Certifying the spin gap of a C₁₂H₁₀ dication with two squares in the Hubbard model

The neutral parent is C₁₂H₁₀, with the SMILES [CH2]C=C1C2=C(C=C2)C1=CC([CH2])=C. Its 12 carbons, numbered in that order, have one π orbital each, and the 13 bonds are 1–2–…–7, 8–9–10–11, 3–8, 4–7, 5–8 and 10–12. The Hamiltonian is H = −t Σ hᵢⱼ + U Σ nᵢ↑nᵢ↓, where hᵢⱼ = Σσ (c†ᵢσ cⱼσ + h.c.) hops along a bond. Here t = 1 and U = 1, so energies are in units of t.

For 10 π electrons in this finite lattice model, E(S) is the lowest energy with total spin S. Which spin lies lowest, and by how much?

Bounds are rounded outwards (lower ones down, upper ones up). Gaps and percentages come from the rounded numbers.

The Hückel levels are ±2.563, ±1.806, ±1.445, ±0.955, ±0.414 and 0 (twice), so 10 free electrons close a shell below a gap of 0.414. The table has the first four of the six possible spins.

S | multiplets | free electrons | E(S) ≤ (Lanczos vector)
0 | 169,884 | −14.37 | −12.360
1 | 283,140 | −13.95 | −12.192
2 | 141,570 | −13.00 | −11.456
3 | 30,030 | −11.14 | −9.945

The trial states suggest Δ = E(1) − E(0) ≈ 0.168, but a positive lower bound on Δ needs a lower bound on E(1) above −12.360. We minimize ⟨H⟩ over moments for which ⟨A†B⟩ is a positive semidefinite matrix, and verify the dual solution in interval arithmetic. The sector enters as ⟨A†Z⟩ = 0 for Z = Σnᵢ − 10 and the total Sᶻ − S and S⁺, which annihilate a multiplet's top state. Moments are averaged over the symmetry (11↔12). Rung 0 draws A and B from 1, cᵢσ, nᵢ, nᵢ↑nᵢ↓, cᵢ↑cᵢ↓ and the spins Sᵢ, and each later rung adds a family, all together with adjoints, spin-rotated images and i ↔ j.

rung | added | moments | seconds | E(0) ≥ | E(1) ≥ | Δ ≥ | Δ ≤
0 | – | 413 and 758 | 1.1 | −14.366 | −13.951 | −1.591 | 2.174
1 | nᵢ↓cᵢ↑ on the 12 atoms | 580 and 1092 | 1.6 | −12.663 | −12.407 | −0.047 | 0.471
2 | Sᶻᵢcⱼ↑ + S⁻ᵢcⱼ↓ on the 13 bonds | 1266 and 2516 | 11 | −12.487 | −12.307 | 0.053 | 0.295
3 | c†ᵢσ cⱼσ′ and cᵢσ cⱼσ′ on the 13 bonds | 1985 and 4436 | 56 | −12.470 | −12.299 | 0.061 | 0.278

Rung 2 is the first to prove Δ > 0, and the last bracket is 129% as wide as the expected gap. For the other spins, rung 1 without the condition on S⁺ gives E(S) ≥ −11.635 for all S ≥ 2. So the ground state is a singlet, and these bounds put every other spin at least 0.061 higher. The differences of each rung's two lower bounds, 0.256, 0.180 and 0.171 from rung 1 on, are only estimates. At rung 1, a rotation-invariant mixture with only ⟨S²⟩ ≥ 2 has 580 moments and gives E(1) ≥ −12.663, a loss of 0.256. Keeping Sᶻ = 1 but dropping the condition on S⁺ gives −12.407, with no loss at these digits.

Some uncertified moments at rung 3, beside the symmetry-averaged trial states', are:

moment | S = 0, optimum | S = 0, trial | S = 1, optimum | S = 1, trial
⟨Sᶻ₁⟩ | 0.000 | 0.000 | 0.127 | 0.131
⟨Sᶻ₂⟩ | 0.000 | 0.000 | 0.007 | 0.002
⟨Sᶻ₃⟩ | 0.000 | 0.000 | 0.069 | 0.073
⟨Sᶻ₄⟩ | 0.000 | 0.000 | 0.117 | 0.126
⟨Sᶻ₅⟩ | 0.000 | 0.000 | 0.045 | 0.021
⟨Sᶻ₆⟩ | 0.000 | 0.000 | 0.112 | 0.118
⟨Sᶻ₇⟩ | 0.000 | 0.000 | 0.016 | −0.020
⟨Sᶻ₈⟩ | 0.000 | 0.000 | 0.013 | 0.000
⟨h₁₂⟩ | 1.644 | 1.720 | 1.518 | 1.535
⟨h₂₃⟩ | 0.974 | 0.899 | 1.073 | 1.062
⟨h₃₄⟩ | 1.197 | 1.321 | 0.961 | 0.962
⟨h₃₈⟩ | 0.779 | 0.746 | 0.824 | 0.823
⟨h₄₅⟩ | 0.512 | 0.403 | 0.627 | 0.608
⟨h₄₇⟩ | 1.033 | 1.062 | 1.025 | 1.035
⟨h₅₆⟩ | 1.116 | 1.212 | 1.008 | 1.006
⟨h₅₈⟩ | 0.998 | 1.004 | 0.977 | 0.996
electrons per orbital at −0.955 | 1.960 | 1.968 | 1.899 | 1.968
electrons per orbital at −0.414 | 1.700 | 1.953 | 1.026 | 0.996
electrons per orbital at 0.000 | 0.146 | 0.018 | 0.526 | 0.512
electrons per orbital at 0.414 | 0.049 | 0.039 | 0.041 | 0.014

For other values of U the first rungs give these lower bounds on Δ.

U | E(0) ≤ | E(1) ≤ | difference | rung 1 | rung 2
2 | −10.777 | −10.789 | −0.012 | −0.641 | −0.318
4 | −8.825 | −8.841 | −0.016 | −1.403 | −0.652
8 | −6.904 | −6.928 | −0.024 | −2.223 | −0.970
16 | −5.616 | −5.632 | −0.016 | −2.716 | −1.136